Second-order bounds on the dipole moment μ_z of quartet BeAs

BeAs has a bond of 2.18 Å, with z pointing from Be to As. Ĥ is the Coulomb Hamiltonian of 7 electrons (30 more are frozen) in 8 orbitals: 8σ² 9σ² 4π² 10σ¹ of Hartree–Fock (ROHF) in cc-pVTZ, and the 3 virtual combinations closest to the ANO-RCC-MB space. Its rounded integrals define a finite-basis problem, not the continuum one. Energies are in Eh, with totals counted from E(ROHF) = −2248.836 Eh. The spin-averaged Fock levels are 8σ −0.716 (81% on As), 9σ −0.376 (78% on As), 4π −0.160 (92% on As), 10σ −0.115 (96% on Be), 5π 0.129 (92% on Be) and 11σ 0.322 (62% on Be). Percentages are uncertified weights of orbitals on atoms and, below, of vectors in excitations i → a of the ROHF determinant (only the largest are listed).

ψ is the lowest of 352 ⁴A₂ states (in C₂v), and A is the dipole moment μ_z, Σqz over all charges q, about the centre of nuclear charge (in D). Operators are projected on these states. Enclose ⟨A⟩ in ψ with a width quadratic in the error of the trial states φ: configuration interaction truncated by excitation rank. A sharp floor under the second level may be used. Bounds are rounded outwards. Widths are taken from the printed bounds; other table entries, intermediate steps and diagnostics use unrounded values.

As exceptions, shares of the width and ratios quoted in the text come from the printed numbers. The bound s on the sine of φ's angle to ψ is rounded up.

The one-electron matrix of A has the rounded eigenvalues −4.72, −1.01 (×2), 1.08, 6.66, 9.52 (×2), 13.59, and the frozen electrons add −13.00. Filling the unrounded ones from either end with 5 up spins and 2 down spins gives A₋ = −17.8 ≤ A ≤ A₊ = 50.5. The second ⁴A₂ level (63% 9σ → 10σ), rounded down, is β = 0.119. A verified Cholesky factorization of Ĥ − β plus a rank-one term proves that only ψ lies below it (this step needs the whole matrix, and is not timed below). Let E and a be the means in φ, r = (Ĥ − E)φ, σ = ‖r‖ and f = (A − a)φ. By Temple and Eckart, the sine of φ's angle to ψ is at most s = σ/√(σ² + (β − E)²).

For x ⊥ φ, subtracting [Ĥ, |x⟩⟨φ| − |φ⟩⟨x|] from A leaves ⟨A⟩ unchanged since ψ is an eigenstate (the hypervirial theorem). In φ, the mean becomes a′ = a − 2⟨r, x⟩ and the spread ρ = ‖f − Kx‖, where K is Ĥ − E projected off φ. Splitting ψ along and across φ then puts ⟨A⟩ between a′ ∓ 2sρ + s²(A∓ − a′ ∓ 2σ‖x‖), and solving Kx ≈ f removes the term linear in s.

CISDT has E = −0.0258 and σ = 0.01155, so s = 0.01155/√(0.01155² + 0.1448²) ≈ 0.080. It has a = 0.062, ‖f‖ = 6.914 and ⟨r, f⟩ = −0.000672. On f, K has mean 0.36251 and root mean square 0.38007, so the best multiple is x = (0.36251/0.38007²) f = 2.51 f, with ρ = 6.914×√(1 − (0.36251/0.38007)²) ≈ 2.08. With x minimizing ρ among m vectors f, Kf, …:
m | ms | ρ | ‖x‖ | a′ | 2sρ | lower | upper
0 | – | 6.91 | 0 | 0.062 | 1.10 | −1.2 | 1.5
1 | 0.4 | 2.08 | 17.4 | 0.065 | 0.330 | −0.4 | 0.8
2 | 2 | 1.43 | 19.2 | 0.076 | 0.228 | −0.27 | 0.63
4 | 3 | 0.662 | 21.3 | 0.071 | 0.105 | −0.16 | 0.50
8 | 4 | 0.163 | 22.5 | 0.072 | 0.0260 | −0.08 | 0.42
16 | 6 | 0.00384 | 22.6 | 0.072 | 0.000610 | −0.05 | 0.40
32 | 9 | 2.69×10⁻⁷ | 22.6 | 0.072 | 4.28×10⁻⁸ | −0.05 | 0.40

At m = 8 the bounds are 0.072 − 0.0260 − 0.00631×(17.87 + 0.52) and 0.072 + 0.0260 + 0.00631×(50.43 + 0.52). The two terms in ρ are then 10% of the width, against 81% at m = 0. The last x is 41% 9σ → 10σ, 27% 4π → 5π and 13% 9σ → 11σ, and its largest contributions to a′ − a are 0.0019 (9σ² 4π² → 5π² 11σ²), 0.0010 (9σ² 4π 10σ → 5π³ 11σ) and 0.00087 (9σ 4π² 10σ → 5π² 11σ²).

Diagonalization gives 0.073, from which these errors are counted. Each row uses the first m within 15% of its best width, and the last column divides its width by 0.765, the distance from ROHF's −0.692 to the uncertified true 0.073 (A₋ or A₊ marks a bound no better than that):
φ | dimension | σ | s | error of a | of the last a′ | width at m = 0 | m used | lower | upper | relative width
ROHF | 1 | 0.133 | 0.746 | −0.76 | 0.069 | 57 | 2 | −16 | 34 | 65
CIS | 14 | 0.128 | 0.726 | −0.74 | 0.027 | 56 | 2 | −15 | 32 | 61
CISD | 83 | 0.0349 | 0.236 | 0.059 | −0.0086 | 12 | 8 | −1.2 | 3.1 | 5.6
CISDT | 220 | 0.0115 | 0.0795 | −0.011 | −0.00072 | 2.7 | 8 | −0.08 | 0.42 | 0.65
CISDTQ | 330 | 0.00266 | 0.0184 | −0.00017 | −2.7×10⁻⁵ | 0.54 | 16 | 0.066 | 0.090 | 0.031

From CIS to CISDTQ, s falls 39-fold, the plain width 100-fold and the corrected one 2000-fold. The ROHF value, −0.6919, is first excluded by CISDT, and CISDTQ proves that correlation in this space raises ⟨A⟩ by 0.757 to 0.782 D. ⟨A⟩ is positive, as CISDTQ is the first to prove, so that the Be end is the negative one; ROHF has it wrong. Of the uncertified shift, 0.765, changes of occupation (chiefly 8σ −0.012, 9σ −0.054, 10σ −0.010, 5π +0.053 and 11σ +0.027) supply 0.441. The other 0.324 is off-diagonal, A_pq times the density matrix, with its largest terms from 9σ–10σ (2×2.81×0.0761 ≈ 0.43), 10σ–11σ (2×3.37×(−0.0487) ≈ −0.33) and 4π–5π (4×2.73×0.0252 ≈ 0.28).

Changing Be–As from 2.18 Å, with new orbitals, CISDTQ gives:
Be–As | ROHF | range | s | m | ρ | a′ | lower | upper
1.90 Å | −0.01 | [−16.7, 45.6] | 0.016 | 16 | 0.0013 | 0.556 | 0.551 | 0.568
2.60 Å | −1.47 | [−19.7, 58] | 0.022 | 16 | 0.011 | −0.204 | −0.214 | −0.176

So ⟨A⟩ falls at each step from 1.90 Å to 2.60 Å, and it has opposite signs at 2.18 Å and 2.60 Å.